The saturation field of a spin-½ Heisenberg strip with two sites, one triangle and one square per cell

Each cell n ∈ ℤ has spins aₙ and bₙ of length ½ (ħ = 1), and

H = H₀ − h Sᶻ_total, with H₀ = Σₙ [aₙ·bₙ + aₙ·bₙ₊₁ + bₙ·aₙ₊₁ + aₙ·aₙ₊₂].

Bracket h_sat, the least h at which the polarized state is a ground state.

Upper bounds are rounded up.

The polarized state has ⟨H₀⟩ = 1 per cell. A magnon (one spin lowered by a step) of momentum k costs an eigenvalue of h + T, where the Hermitian matrix T has

T_aa = −2.5 + cos 2k, T_bb = −1.5, T_ab = 0.5 + cos k.

With u = cos k, det(h + T) = h² + 2u²h − 5h − 4u² − u + 5. This is h(h − 3) at k = 0 and (h − 2)(h − 1) at k = π. Over all k, the largest root in h occurs at k ≈ 0.452π. Below it a magnon lowers the energy, so h_sat ≥ h₁ = (11 + √13)/4 ≈ 3.651388.

For each spin let ν = ½ − Sᶻ and β = S⁺. Then, summing the quadratic form over sites, H = const + β†(h + T)β + V, with

V = Σₙ [ν(aₙ)ν(bₙ) + ν(aₙ)ν(bₙ₊₁) + ν(bₙ)ν(aₙ₊₁) + ν(aₙ)ν(aₙ₊₂)].

Every part is nonnegative at h₁, so h_sat = h₁ exactly.

For comparison, H is the sum of the translates of

K = (1/2) (a₁·b₁ + a₂·b₂ + b₁·a₂ + b₂·a₃) + a₁·b₂ + a₁·a₃ − h[(1/3) (aᶻ₁ + aᶻ₂ + aᶻ₃) + (1/2) (bᶻ₁ + bᶻ₂)],

whose polarized state lies below all its states with 1, 2, 3 and 4 magnons beyond h ≈ 4.9735, 3.396, 2.048 and 1.097 respectively (no larger number needs more than the highest of these), so h_sat ≤ 4.974. Adding to K the best terms that cancel between translates gives 3.65139.

With coupling g on aₙ·aₙ₊₂, the cluster a₁…a₄ confirms each h₁ as h_sat to 0.00001:

g | h₁ | reached at
−1 | 3 | k = 0
0.25 | 3 | k = 0
0.5 | 3 | k = 0
1.5 | (19 + √73)/6 ≈ 4.5907 | k ≈ 0.481π
2 | (29 + √241)/8 ≈ 5.5655 | k ≈ 0.490π
3 | (55 + √1261)/12 ≈ 7.5425 | k ≈ 0.495π